Four bosons on a ring with a well

Four bosons (ħ = m = 1) move in the continuum on a ring of circumference 10, with −5 ≤ x ≤ 5, in the potential v(x) = −2χ[−0.5, 0.5], where χ is 1 on its interval and 0 elsewhere. They have the softened dipolar repulsion w(r) = 1/(r² + 0.5625)^(3/2) along the chord r = (10/π)|sin(πΔx/10)|. E is the lowest level without flux. What does a flux Φ of half a quantum do?

Bounds, including those on w and one-particle levels, are rounded outwards (lower ones down, upper ones up). Gaps come from the printed numbers.

The lowest one-particle levels are:
Φ | orbital | free wavenumber | energy to first order in v | certified at least
0 | 1 | 0 | 0 − 0.200 | −0.908
0 | 2, 3 | ±(1/5)π | 0.197 − 0.200 ± 0.187 | 0.070, 0.178
0 | 4, 5 | ±(2/5)π | 0.790 − 0.200 ± 0.151 | 0.600, 0.721
½ | 1, 2 | ±(1/10)π | 0.049 − 0.200 ± 0.197 | −0.908, 0.044
Dropping w gives E ≥ −4 × 0.908 = −3.632, and w ≥ w(10/π) ≥ 0.028 for each of six pairs raises that to −3.464.

A preliminary trial state gives E ≤ −0.02. Bazley's inequality w ≥ P[P(w + c)⁻¹P]⁻¹P − c holds for any projection P and shift c > 0. If P keeps the orbital products with energy under the cutoff −0.02 + 6c, all others stay at or above −0.02, and a finite matrix gives the bound. Projected singly, the pairs in the orbitals (1,1,1,1), even or odd under exchange, would trade means for harmonic means:
pair | number | ⟨w⟩ | 1/⟨1/(w + 0.2)⟩ − 0.2
(1,1) even | 6 | 1.329 | 0.848
First order is about −3.632 + 6 × 1.329 ≈ 4.342. The cutoff 1.18 keeps 64 states and gives −0.282. The best trial state's main configurations in the first eight orbitals have these uncertified weights.
orbitals | energy | in that matrix's lowest state | in the best trial state
(1,1,2,2) | −2 × 0.908 + 2 × 0.070 = −1.676 | 0.6224 | 0.5895
(1,1,1,2) | −3 × 0.908 + 0.070 = −2.654 | 0.1667 | 0.1104
(1,1,3,3) | −2 × 0.908 + 2 × 0.178 = −1.460 | 0.0595 | 0.0581
(1,2,2,2) | −0.908 + 3 × 0.070 = −0.698 | 0.0141 | 0.0409
(1,1,2,4) | −2 × 0.908 + 0.070 + 0.600 = −1.146 | 0.0415 | 0.0351
(1,2,3,3) | −0.908 + 0.070 + 2 × 0.178 = −0.482 | 0.0194 | 0.0338
(1,1,3,5) | −2 × 0.908 + 0.178 + 0.721 = −0.917 | 0.0282 | 0.0326
all others | – | 0.0482 | 0.0996

Rayleigh–Ritz gives upper bounds, and gaps are relative to w's effect, 3.56.
c | cutoff | states | lower | upper | gap | time
0.2 | 1.18 | 64 | −0.282 | −0.003 | 7.8% | 30 ms
0.5 | 2.98 | 166 | −0.16 | −0.05 | 3.1% | 50 ms
1 | 5.98 | 428 | −0.098 | −0.067 | 0.87% | 90 ms
2 | 11.98 | 1319 | −0.0770 | −0.0718 | 0.15% | 0.79 s
At the fixed cutoff 5.98, c = 0.05 gives −0.152, c = 0.5 gives −0.112, c = 1 gives −0.098 and c = 1.1 gives only the omitted states' 5.98 − 6 × 1.1 = −0.62. Altogether −0.0770 ≤ E ≤ −0.0718.

The same method encloses the other state.
state | bound without w | main orbitals and weight | lower | upper | minus E
lowest level at Φ = ½ | −3.632 | (1,1,2,2), 63% | 0.0340 | 0.0403 | [0.1058, 0.1173]
The flux raises the ground state by between 0.1058 and 0.1173.

Other repulsions give:
w | ground state at Φ = 0 | at Φ = ½ | shift
0.1/(r² + 0.5625)^(3/2) | [−2.8625, −2.8593] | [−2.8622, −2.8588] | [−0.0029, 0.0037]
0.25/(r² + 0.5625)^(3/2) | [−1.8687, −1.8594] | [−1.852, −1.841] | [0.0074, 0.0277]
0.5/(r² + 0.5625)^(3/2) | [−0.966, −0.954] | [−0.867, −0.852] | [0.087, 0.114]
1.5/(r² + 0.5625)^(3/2) | [0.497, 0.515] | [0.660, 0.688] | [0.145, 0.191]